A Landau-level droplet of six spin-polarized fermions at L = 46 with V₁, V₃ and V₅ repulsion: bounds from smaller clusters

Six spin-polarized fermions in the plane are restricted to one Landau level, with orbitals of angular momentum 0, 1, 2, … and total angular momentum L = 46, which leaves 1,360 states. A pair of relative angular momentum m (odd) has the energy V_m = 1 at m = 1, 0.5 at m = 3, 0.25 at m = 5 and 0 beyond. Bound the least interaction energy E.

Bounds are rounded outwards (lower ones down, upper ones up), the certificate's constant down, and the first term of each S(x) up. Gaps come from the printed numbers.

The energy is Σ V_m n_m, where n_m ≥ 0 is the mean number of pairs with that m, so conditions on the n_m bound it from below. The m of the 15 pairs sum to 6/2 times the part of L that isn't in the centre of mass, so Σ m n_m ≤ 6·46/2 = 138, a mean m ≤ 46/5. That allows n₇ = 15, so it gives only E ≥ 0.

The guiding-centre structure factor at wave number √x is a mean square. Averaged over directions, that says S(x) = 3 exp(x/2) + Σ n_m L_m(x) ≥ 0, with Laguerre's L_m. With the first term rounded up, that optimum has S(0.5) ≈ 3.86 + 15·(−0.518) ≈ −3.9. Imposing it at 19 points up to x = 5 gives 1.37, at n₁ ≈ 1.37, n₇ ≈ 10.72, n₂₁ ≈ 2.68 and n₂₃ ≈ 0.229 (rounded afterwards). The rounded certificate is V_m ≥ 0.5819 − 0.03306 m + 0.7126 L_m(0.4) + 0.04698 L_m(0.5) for m = 1, 3, …, 45, so E ≥ 15·0.5819 − 0.03306·138 − 0.7126·3.67 − 0.04698·3.86 ≥ 1.36. The unrounded certificate, which isn't printed, proves the stronger 1.37.

Clusters give another bound. Let e_k(M) be the least energy of k particles with angular momentum M. Any k of the six have the same energy per pair as the whole, and a mean internal M ≤ 46(k − 1)/5, so the lower convex hull of e_k over all M ≤ 46 bounds that energy. Only M near the mean are listed, but the hull also takes in the others, bounded by diagonalization or by the hull for k − 1.
k = 3, mean M ≤ 92/5: for M = 14 to 23, e₃ ≥ 0.4657, 0.1751, 0.1751, 0.1751, 0.0368, 0.0368, 0.0368, 0, 0, 0. The hull rests on M = 18 and 21, so E ≥ (15/3)·[(13/15)·0.0368 + (2/15)·0] ≥ 0.15.
k = 4, mean M ≤ 138/5: for M = 23 to 32, e₄ ≥ 0.8864, 0.8183, 0.8183, 0.5164, 0.5164, 0.5011, 0.5011, 0.258, 0.258, 0.258. The hull rests on M = 26 and 30, so E ≥ (15/6)·[(3/5)·0.5164 + (2/5)·0.258] ≥ 1.03.
k = 5, mean M ≤ 184/5: for M = 32 to 41, e₅ ≥ 1.8812, 1.7071, 1.5737, 1.4333, 1.4333, 1.3559, 1.2071, 1.1928, 1.03, 1.03. The hull rests on M = 35 and 40, so E ≥ (15/10)·[(16/25)·1.4333 + (9/25)·1.03] ≥ 1.93.

From above, the best single configuration, in the orbitals 1, 7, 8, 9, 10, 11, has n₁, n₃, …, n₁₅ ≈ 1.54, 2.56, 1.37, 2.31, 1.54, 0.89, 0.93, 1.28 and, from all its unrounded n_m, E ≤ 3.17. Diagonalization gives 0.86, 2.00, 2.32, 2.89, 1.64, 0.90, 0.87, 1.03 and E ≤ 2.45.
bound | largest matrix | E ≥ | gap/2.45 | time
pairs | 1 | 0.00 | 100% | –
pairs and S(x) | 1 | 1.37 | 44% | 30 ms
k = 3 | 44 | 0.15 | 94% | 10 ms
k = 4 | 297 | 1.03 | 58% | 60 ms
k = 5 | 1226 | 1.93 | 21% | 2 s

For L = 43 to 48, the best of these methods, rerun at each L, put E in [2.24, 2.81], [2.12, 2.77], [2.02, 2.46], [1.93, 2.45], [1.83, 2.36], [1.73, 2.36].